Hydrogen at the focus of a hard spheroid

Let r₁ and r₂ be the distances from z = −1 and z = 1 on the axis. An electron is kept to r₁ + r₂ < 4, with ψ = 0 on the boundary and H = −½∇² − 1/r₂, in atomic units. Enclose E, the lowest level with L_z = 1, in the 3D continuum.

Bounds are rounded outwards (lower ones down, upper ones up), as are the least and greatest ratios before they are added. Gaps come from the printed numbers.

Removing the wall gives E ≥ −1/8. The ball of radius 1 about the nucleus fits inside, so a local-energy bound in it gives E ≤ 8.224. The ball of radius 3 contains the cavity, so a local-energy bound in it gives E ≥ 0.4812.

With ξ, η = (r₁ ± r₂)/2 and ψ = (x + iy) f(ξ)g(η), 2r₁r₂(H − ε)ψ/ψ = α(ξ) + β(η), where
  αf = (1 − ξ²)f″ − 4ξf′ − (2εξ² + 2ξ)f,
  βg = (η² − 1)g″ + 4ηg′ + (2εη² − 2η)g.
For positive f and g that vanish at the wall, min α + min β ≥ 0 proves E ≥ ε, and max α + max β ≤ 0 proves E ≤ ε, since (H − ε)ψ/ψ then has one sign (Barta). Put ξ = 1 + t in f and η = 1 − 2t in g, with derivatives in t from now on. When a quotient's numerator and denominator are expanded in t^j(1 − t)^(n − j), it is a weighted mean of the ratios of their coefficients.

At ε = 2.3:
  αf = −(2t + t²)f″ − (4 + 4t)f′ − (6.6 + 11.2t + 4.6t²)f, and a finite α needs f″(1) = −(8/3)f′(1),
  f = (1 − t)(22 − 12t − 3t² + 2t³) = 22 − 34t + 9t² + 5t³ − 2t⁴,
  α = (−9.2 − 3.2t + 7t² + 19.6t³ − 8.6t⁴ − 9.2t⁵)/(22 − 12t − 3t² + 2t³),
  with ratios −9.2/22 ≈ −0.418, −49.2/98 ≈ −0.502, −97.8/169 ≈ −0.579, −70.6/141 ≈ −0.501, −7.2/57 ≈ −0.126, −3.6/9 ≈ −0.400.
  βg = −(t − t²)g″ − (2 − 4t)g′ + (2.6 − 14.4t + 18.4t²)g,
  g = 7 + 6t − 9t² − 9t³ + 9t⁴ − t⁶,
  β = (6.2 − 7.2t + 37t² − 125.4t³ + 239.4t⁴ − 253.2t⁵ + 109t⁶ + 14.4t⁷ − 18.4t⁸)/(7 + 6t − 9t² − 9t³ + 9t⁴ − t⁶),
  with ratios 6.2/7 ≈ 0.886, 42.4/62 ≈ 0.684, 160.2/229 ≈ 0.700, 292.6/455 ≈ 0.643, 349.4/529 ≈ 0.660, 285.6/368 ≈ 0.776, 109.2/150 ≈ 0.728, 24.6/33 ≈ 0.745, 1.8/3 ≈ 0.600.
Since −0.58 + 0.60 > 0, E ≥ 2.3.

At ε = 2.5:
  αf = −(2t + t²)f″ − (4 + 4t)f′ − (7 + 12t + 5t²)f,
  f = (1 − t)(57 − 28t − 11t² + 6t³) = 57 − 85t + 17t² + 17t³ − 6t⁴,
  α = (−59 − 12t + 26t² + 62t³ − 17t⁴ − 30t⁵)/(57 − 28t − 11t² + 6t³),
  with ratios −59/57 ≈ −1.035, −307/257 ≈ −1.195, −612/447 ≈ −1.369, −522/375 ≈ −1.392, −158/152 ≈ −1.039, −30/24 ≈ −1.250.
  βg = −(t − t²)g″ − (2 − 4t)g′ + (3 − 16t + 20t²)g,
  g = 2 + 3t − 4t² − 3t³ + 4t⁴ − t⁵,
  β = (13t − 24t² − 19t³ + 122t⁴ − 167t⁵ + 96t⁶ − 20t⁷)/(2 + 3t − 4t² − 3t³ + 4t⁴ − t⁵),
  with ratios 0/2 ≈ 0.000, 13/17 ≈ 0.765, 54/56 ≈ 0.964, 56/92 ≈ 0.609, 66/82 ≈ 0.805, 40/40 ≈ 1.000, 10/10 ≈ 1.000, 1/1 ≈ 1.000.
Since −1.03 + 1.00 < 0, E ≤ 2.5.

Polynomials fitted to flatten α and β do better, and are checked exactly. Numerical solutions guide the fits and each ε. The ranges are taken at ε ≈ E, and gaps are relative to the rise 2.49 above the free level.
degree | range of α | range of β | lower | upper | relative gap | seconds
2 | 6.0 | 1.6 | 2.0 | 4.4 | 0.96 | 0.1
3 | 1.5 | 0.43 | 2.1 | 3.3 | 0.48 | 0.2
4 | 0.17 | 0.11 | 2.329 | 2.420 | 0.037 | 0.2
6 | 0.0014 | 0.0032 | 2.3682 | 2.3697 | 6.0e-4 | 0.1
8 | 7.5e-6 | 5.5e-5 | 2.368976 | 2.368996 | 8.0e-6 | 0.2
11 | 7.0e-10 | 2.6e-8 | 2.3689863390 | 2.3689863473 | 3.3e-9 | 0.2
α and β approach the separation constants −0.7292 and 0.7292 (uncertified).

Scaling the wall and both foci together:
focus's z | lower | upper
0.7 | 5.35949 | 5.35950
0.9 | 3.03176 | 3.03177
1 | 2.36898 | 2.36899
1.4 | 1.02600 | 1.02601